Ground-state bootstrap of coupled anharmonic modes

On the whole of ℝ², with ħ = 1, H = ½(p_x² + p_y²) + V and
  V = −2x² + x⁴ + 0.5y² + y⁴ − 0.1x²y² + 0.5y.
Bound the ground energy E₀ on both sides.

Bounds, including derived ones, are rounded outwards (lower ones down, upper ones up). Widths and growth factors come from the printed numbers, and keep two significant digits.

The ground state is invariant under x → −x. The partial derivatives of V are
  V_x = 4x³ − 0.2xy² − 4x
  V_y = −0.2x²y + 4y³ + y + 0.5
Stationarity, ⟨[H, O]⟩ = 0, gives
  O = xp_x: ⟨p_x²⟩ = 4⟨x⁴⟩ − 0.2⟨x²y²⟩ − 4⟨x²⟩
  O = yp_y: ⟨p_y²⟩ = −0.2⟨x²y²⟩ + 4⟨y⁴⟩ + ⟨y²⟩ + 0.5⟨y⟩
  O = p_y: −0.2⟨x²y⟩ + 4⟨y³⟩ + ⟨y⟩ + 0.5 = 0
So E₀ = ⟨ε⟩, with ε = 3x⁴ − 0.3x²y² + 3y⁴ − 4x² + y² + 0.75y.

Every state has ⟨O†O⟩ ≥ 0, and the ground state also has ⟨O†[H, O]⟩ ≥ 0, as O cannot lower its energy. For O = ∂_x + W, with a polynomial W, these are ⟨P⟩ ≥ 0 and ⟨N⟩ ≥ 0, where
  P = xV_x + W² − W_x, N = ½V_xx − 2WV_x + 0.5|∇W|², and likewise in the other variables.

From below:
  O = ∂_x + 0.5x: P₁ = 4x⁴ − 0.2x²y² − 3.75x² − 0.5
  O = ∂_y + 0.2 + 1.4y − 0.3y²: P₂ = −0.2x²y² + 4.09y⁴ − 0.84y³ + 2.84y² + 1.66y − 1.36
  ε − 0.5P₁ − 0.5P₂ = x⁴ − 0.1x²y² + 0.955y⁴ + 0.42y³ − 2.125x² − 0.42y² − 0.08y + 0.93
This equals −0.35 + vᵀGv, where the positive pivots of G's Gaussian elimination show that it is a sum of squares:
  v = (y², x², y, 1), G = [0.955, −0.05, 0.21, −0.26; −0.05, 1, 0, −1.0625; 0.21, 0, 0.1, −0.04; −0.26, −1.0625, −0.04, 1.28], pivots ≈ 0.96, 1.0, 0.054, 0.032
Hence E₀ ≥ −0.35.

From above:
  O = ∂_x + 2.3x: N₃ = −18.4x⁴ + 0.92x²y² + 24.4x² − 0.1y² + 0.645
  O = ∂_y + 2.6y: N₄ = 1.04x²y² − 20.8y⁴ − 0.1x² + 0.8y² − 2.6y + 3.88
  −ε − 0.164N₃ − 0.209N₄ + 0.077V_y = 0.0176x⁴ − 0.06824x²y² + 1.3472y⁴ − 0.0154x²y + 0.308y³ + 0.0193x² − 1.1508y² − 0.1296y − 0.8782
This equals −1.16 + vᵀGv:
  v = (y², x², y, 1), G = [1.3472, −0.03412, 0.154, −0.59; −0.03412, 0.0176, −0.0077, 0.00965; 0.154, −0.0077, 0.0292, −0.0648; −0.59, 0.00965, −0.0648, 0.2818], pivots ≈ 1.3, 0.017, 0.011, 0.022
Hence E₀ ≤ 1.16.

Give weight 1 to x and y and weight 2 to each momentum. Both conditions, for all O up to a total weight, and stationarity, for products of two such O, form a semidefinite program in the moments. Its least and greatest ⟨H⟩ bound E₀, and its duals are checked exactly. The width between the bounds is relative to the zero-point energy, E₀ − min V ≈ 1.74.

constraints | free moments | lower | upper | width | seconds
⟨V⟩ with position moments only | 8 | −1.1116 | none | — | 0.02
weight 2, without ⟨O†[H, O]⟩ ≥ 0 | 7 | −0.29 | none | — | 0.03
weight 2 (8 operators) | 10 | −0.29 | 1.13 | 0.82 | 0.04
weight 3 (16 operators) | 20 | 0.586 | 0.86 | 0.16 | 0.08
weight 4 (30 operators) | 30 | 0.62395 | 0.703 | 0.045 | 0.2
weight 5 (50 operators) | 48 | 0.6243533 | 0.6260 | 9.5×10⁻⁴ | 0.6
weight 6 (80 operators) | 65 | 0.62435887 | 0.624377 | 1.0×10⁻⁵ | 3
weight 7 (120 operators) | 93 | 0.62435900 | 0.62435914 | 8.0×10⁻⁸ | 10

Trial states give E₀ ≤ 0.624435 (Hartree product) and E₀ ≤ 0.62435901 (44 oscillator states a variable). The bootstrap's upper bound passes the first at weight 6.

With constraints left out at weight 5, each bound's distance from the opposite end of the best interval, [0.62435900, 0.62435901], grows by the factor in brackets:

restriction | lower | upper
no product of two momenta | 0.62373 (×110) | 0.716 (×56)
no O above weight 2 mixes variables | 0.62410 (×45) | 0.6277 (×2.0)
⟨O†O⟩ only without momenta | 0.6184 (×1000) | 0.647 (×14)
⟨O†O⟩ only to weight 4 | 0.624304 (×9.6) | 0.640 (×9.5)
no O of weight 5 acts on x | 0.62395 (×72) | 0.703 (×48)

The same constraints bound other means. The further columns are uncertified.

mean of | certified at weight 5 | a loose optimum at weight 2, without ⟨O†[H, O]⟩ ≥ 0 | Hartree product state
y | [−0.13474, −0.13472] | −0.10 | −0.13
x² | [0.58689, 0.58721] | 1.07 | 0.59
y² | [0.27442, 0.27443] | 0.34 | 0.27
x²y² | [0.16256, 0.16267] | 0.37 | 0.16
x⁴ | [0.74452, 0.74549] | 1.15 | 0.74
p_x² | [0.5979, 0.6006] | 0.23 | 0.60

O = x − 0.13x³ has zero mean, ⟨O[H, O]⟩ ≤ 0.3278 and ⟨O²⟩ ≥ 0.4153, so E₁ − E₀ ≤ 0.790 (diagonalization gives 0.779). The variance of x is at least 0.586, so the dipole sum rule makes its polarizability at least 4 × 0.586² ≥ 1.373. The harmonic approximation min V + ½Σω, with min V ≈ −1.112 and ω ≈ 1.56, 2.84, gives 1.088, which is provably too high.